An off-centre donor in a flat parabolic dot and a perpendicular magnetic field

The confinement has ω_x = 4 and ω_y = 4, and B = 4 lies along z. In effective atomic units and without spin, H = ½(p + A)² + 8(x − 2)² + 8y² − 1/r, with A = (−2y, 2x). Enclose E, the lowest level, in the 2D continuum.

Bounds, including intermediate ones, are rounded outwards (lower ones down, upper ones up). Gaps and percentages come from the printed numbers.

Expanded, H = H₀ − 1/r with H₀ = ½p² + 10r² − 32x + 2L_z + 32. Its normal modes have Ω⁴ − 48Ω² + 256 = 0, or Ω = 2.472 and 6.472. So its spectrum starts at E₀ ≈ 4.472.

By the diamagnetic inequality, 0.35(p + A)² − 1/r ≥ −2/0.7. The rest of H is at least 2.2715, so E ≥ −0.5857. Giving 0.145p² to the attraction puts its level n = 1/2 at −2/0.29. Then H₀ − 0.145p² has Ω⁴ − 36.4Ω² + 104.04 = 0, or Ω = 1.7683 and 5.7683; and a classical minimum of −928/255, so it's at least 0.1290. Together, E ≥ −6.7676. From above, the trial function e^(−λr) with n, m = 1/2, 0 has ⟨H⟩ = 0.5λ² − 2λ + 32 + 15/λ², and λ = 3.1 gives E ≤ 32.1659.

To prove E ≥ ε, show that H − ε has no negative eigenvalue. For a share t of the kinetic energy, write H − ε = [t(p² + λ²)/2 − 1/r] + W. The bracket is diagonal in the Sturmians, which are Coulomb functions with the common exponent λ and ⟨1/r⟩ = 1. Its entries are tλn − 1, with n = radial nodes + |m| + ½, so only the first few are negative. If W ≥ 0, then W ≥ WP(PWP)⁻¹PW for any projector P (Aronszajn), and with P on a few Sturmians that leaves a finite matrix. For one function φ, with w = ⟨s, Wφ⟩ on each Sturmian s, the determinant changes sign, so that one negative eigenvalue is lifted, if ⟨φ, Wφ⟩ + Σw²/(tλn − 1) < 0. Sturmians left out of a table have w = 0.

Take t = 0.099, λ = 7 and ε = 0.9. Then H₀ − 0.0495p² has Ω⁴ − 44.04Ω² + 196.6 = 0, or Ω = 2.245 and 6.245; and a classical minimum of −0.9039, so it's at least 3.3411. That is at least ε + tλ²/2 = 3.3255, so W ≥ 0. For the single Sturmian φ with n, m = 1/2, 0, which L_z annihilates,
  Wφ = [3.1535/r + 6.6 + 10r² − 32x]φ.
The table has each operator's element between s and φ at λ = 1. By scaling, w is their sum with the weights 6.6/7 ≈ 0.94286, 10/7³ ≈ 0.029155 and −32/7² ≈ −0.65306, plus 3.1535 for s = φ.
s (n, m) | overlap | r² | x | w | tλn − 1 | w²/(tλn − 1)
1/2, 0 | 1/2 | 3/4 | 0 | 3.647 | −0.6535 | −20.35
3/2, 0 | −1/2 | −9/4 | 0 | −0.5370 | 0.0395 | 7.300
3/2, 1 | 0 | 0 | 3√2/8 | −0.3463 | 0.0395 | 3.036
3/2, −1 | 0 | 0 | 3√2/8 | −0.3463 | 0.0395 | 3.036
5/2, 0 | 0 | 9/4 | 0 | 0.06560 | 0.7325 | 0.0059
5/2, 1 | 0 | 0 | −√6/8 | 0.2000 | 0.7325 | 0.05461
5/2, −1 | 0 | 0 | −√6/8 | 0.2000 | 0.7325 | 0.05461
7/2, 0 | 0 | −3/4 | 0 | −0.02187 | 1.4255 | 3.4e-4
The last column and ⟨φ, Wφ⟩ = 3.647 add up to −3.2 < 0. That lifts the bracket's only negative entry, so E ≥ 0.9.

Now P takes all Sturmians with n ≤ N. The upper bound is Rayleigh–Ritz's in the same shells, with its own λ, and both are checked in interval arithmetic.
N | functions | λ | t | lower | upper | gap/binding | seconds, given λ
1/2 | 1 | 7 | 0.099 | 0.9 | 33 | 63 | 0.04
3/2 | 4 | 6 | 0.071 | 2.4 | 22 | 38 | 0.04
5/2 | 9 | 6 | 0.05 | 3.0 | 16 | 26 | 0.04
9/2 | 25 | 5 | 0.04 | 3.54 | 10.5 | 14 | 0.02
13/2 | 49 | 6 | 0.025 | 3.75 | 8.0 | 8.3 | 0.06
19/2 | 100 | 6 | 0.021 | 3.87 | 5.7 | 3.6 | 0.09
27/2 | 196 | 8 | 0.013 | 3.921 | 4.41 | 0.96 | 0.2
39/2 | 400 | 8 | 0.01204 | 3.9607 | 3.981 | 0.040 | 1
51/2 | 676 | 12 | 0.006194 | 3.96235 | 3.96252 | 3.3e-4 | 6
With E₀ ≈ 4.472136, the binding energy obeys 0.50961 ≤ E₀ − E ≤ 0.50979, and relative gaps use its lower end. The earlier lower bounds fall short of the best upper one by 892% (diamagnetic inequality), 2110% (shared kinetic energy) and 601% (one-function projection). For a host like ZnO (mass 0.27, permittivity 8) the energy unit is 115 meV, so this level lies about 58.6 meV below E₀ at 1070 T.

Keeping only the lowest angular momenta, at N = 27/2 and the same λ, with t searched afresh:
max abs(m) | its weight in ψ at N = 51/2 (uncertified) | lower | upper
0 | 0.0046 | 0.8 | 32
1 | 0.0128 | 2.2 | 21
2 | 0.0237 | 2.9 | 15
3 | 0.0418 | 3.28 | 11.5
4 | 0.0652 | 3.49 | 9.8

The best Ritz function's moments (uncertified), with the first trial's in brackets, are ⟨1/r⟩ ≈ 0.512 (6.20), ⟨x²⟩ ≈ 4.05 (0.0780), ⟨y²⟩ ≈ 0.111 (0.0780), ⟨x⟩ ≈ 1.98 (0) and ⟨L_z⟩ ≈ −7.87 (0).

Varying B:
B | E₀ | binding at least | at most
1.4 | 4.061 | 0.51056 | 0.51078
2.8 | 4.238 | 0.5085 | 0.5105
4 | 4.472 | 0.50961 | 0.50979